A particle in a floor plan of 15 rectangles

A B · · · ·
C D · · E ·
F G H I J K
L M N O · ·

The columns are 2, 2, 1, 1, 1 and 2 wide, and the rows, from the top, 2, 1, 1 and 3 high. Bound the lowest eigenvalue λ of the continuum −∇² in the lettered region, with ψ = 0 on its walls. Then bound the probabilities of some well-occupied rectangles.

Bounds, including those on probabilities, are rounded outwards (lower ones down, upper ones up). Gaps and the probabilities' ranges come from the printed bounds.

Enlarging the region lowers λ, so the enclosing 9×7 box gives λ ≥ π²(1/81 + 1/49) ≥ 0.3232. Rounding it into a disc of the same area 40 also lowers it (Faber–Krahn), so λ ≥ 2.4048²π/40 ≥ 0.4542. Along a wall-to-wall chord of length ℓ, the kinetic energy is at least π²/ℓ² per unit probability. Summed over the axis-parallel chords through a point, 1/ℓ² is 1/81 + 1/49 = 130/3969 in F and G; 1/49 + 1/36 = 85/1764 in L and M; 1/81 + 1/16 = 97/1296 in H and I; 1/49 + 1/16 = 65/784 in A, B, C and D; 1/36 + 1/16 = 13/144 in N and O; 1/81 + 1/4 = 85/324 in J; and no less in E and K. So λ ≥ 130π²/3969 ≥ 0.3232.

The inscribed 4×7 rectangle ABCDFGLM gives λ ≤ 65π²/784 ≤ 0.8183. A better trial state mixes the normalized ground states of two rectangles, each extended by zero: u₁ on ABCDFGLM (4×7, level 0.8183) and u₂ on FGHILMNO (6×4, level 0.8911). Where they overlap, (∫uᵢuⱼ, ∫∇uᵢ·∇uⱼ) is (0.564, 0.269) for u₁u₂. These are rounded to the safe side, and ψ = 5u₁ + 4u₂ has ∫ψ² ≥ 63.56 and ∫|∇ψ|² ≤ 45.4751, so λ ≤ 0.7155.

Hersch's method gives each shared edge its own number p, and adds p∫ψ² over that edge to the energy on one side and −p∫ψ² on the other, which changes nothing in total. Each rectangle then separates into intervals with these Robin coefficients at their ends (∞ at walls), and λ is at least the lowest rectangle's level. The table gives each interval's two coefficients and its ground state, with rounded constants and coordinates measured within the rectangle, and adds up the exact levels, each rounded down.

rectangle | x ends: ground state | y ends: ground state | level ≥
A | (∞, −0.04): sin(0.759x) | (−0.46, ∞): sin(0.243(2−y)) | 0.576 + 0.059 = 0.635
B | (0.04, ∞): sin(0.810(2−x)) | (−0.52, ∞): sinh(0.174(2−y)) | 0.656 − 0.031 = 0.625
C | (∞, −0.16): sin(0.668x) | (−0.18, 0.46): cos(0.424y + 0.40) | 0.445 + 0.180 = 0.625
D | (0.16, ∞): sin(0.876(2−x)) | (−0.43, 0.52): sinh(0.360(1−y) + 0.85) | 0.766 − 0.130 = 0.636
E | (∞, ∞): sin(πx) | (−3.05, ∞): sinh(3.04(1−y)) | 9.869 − 9.218 = 0.651
F | (∞, −0.16): sin(0.668x) | (0.01, 0.18): cos(0.425y − 0.024) | 0.445 + 0.180 = 0.625
G | (0.16, 0.98): sin(0.626(2−x) + 0.57) | (−0.12, 0.43): cos(0.484y + 0.24) | 0.392 + 0.233 = 0.625
H | (−0.98, 0.98): exp(−0.98x) | (−0.4, ∞): sin(1.26(1−y)) | −0.961 + 1.598 = 0.637
I | (−0.98, 2.33): sinh(0.807(1−x) + 0.36) | (−0.53, ∞): sin(1.13(1−y)) | −0.653 + 1.284 = 0.631
J | (−2.33, 3.04): sinh(2.32(1−x) + 1.0) | (∞, 3.05): sin(2.46y) | −5.402 + 6.063 = 0.661
K | (−3.04, ∞): sinh(3.04(2−x)) | (∞, ∞): sin(πy) | −9.242 + 9.869 = 0.627
L | (∞, −0.23): sin(0.603x) | (∞, −0.01): sin(0.517y) | 0.363 + 0.267 = 0.630
M | (0.23, 0.4): cos(0.529x − 0.41) | (∞, 0.12): sin(0.590y) | 0.279 + 0.348 = 0.627
N | (−0.4, 0.96): sin(0.385(1−x) + 0.38) | (∞, 0.4): sin(0.697y) | 0.148 + 0.486 = 0.634
O | (−0.96, ∞): sin(0.345(1−x)) | (∞, 0.53): sin(0.732y) | 0.119 + 0.536 = 0.655

Hence λ ≥ 0.625, set by B, C, F and G. Subdividing tightens this. Each row below uses the optimal p on its grid for the lower bound, and Rayleigh–Ritz with piecewise biquadratic functions for the upper one. Graded parts grow as 1:3:5:… from both ends.

parts per side | numbers p | functions | lower | upper | gap/upper | time
1 | 19 | 39 | 0.629 | 0.659 | 4.6% | 10 ms
2 equal | 98 | 197 | 0.640 | 0.654 | 2.1% | 30 ms
4 equal | 436 | 873 | 0.6463 | 0.6520 | 0.87% | 70 ms
8 equal | 1832 | 3665 | 0.6492 | 0.6516 | 0.37% | 0.2 s
8 graded | 1832 | 3665 | 0.6500 | 0.6514 | 0.21% | 0.3 s
16 graded | 7504 | 15009 | 0.65094 | 0.65133 | 0.060% | 1.2 s

The certificate's 0.625 closes 87% of the gap between Faber–Krahn's 0.4542 and the upper bound 0.65133.

Add a potential ±v where the ground state has probability P. As a trial state it gives λ(±v) ≤ λ ± vP, so with λ ≤ 0.65133, Hersch's lower bounds on λ(+v) and λ(−v) confine P.

place | v | λ(+v) ≥ | λ(−v) ≥ | proved range of P | best trial state
M | 0.05 | 0.66745 | 0.63315 | 32.2% to 36.4% | 34.3%
G | 0.1 | 0.66543 | 0.63525 | 14.1% to 16.1% | 15.1%
L | 0.1 | 0.66448 | 0.63556 | 13.1% to 15.8% | 14.5%
F | 0.2 | 0.66710 | 0.63228 | 7.8% to 9.6% | 8.7%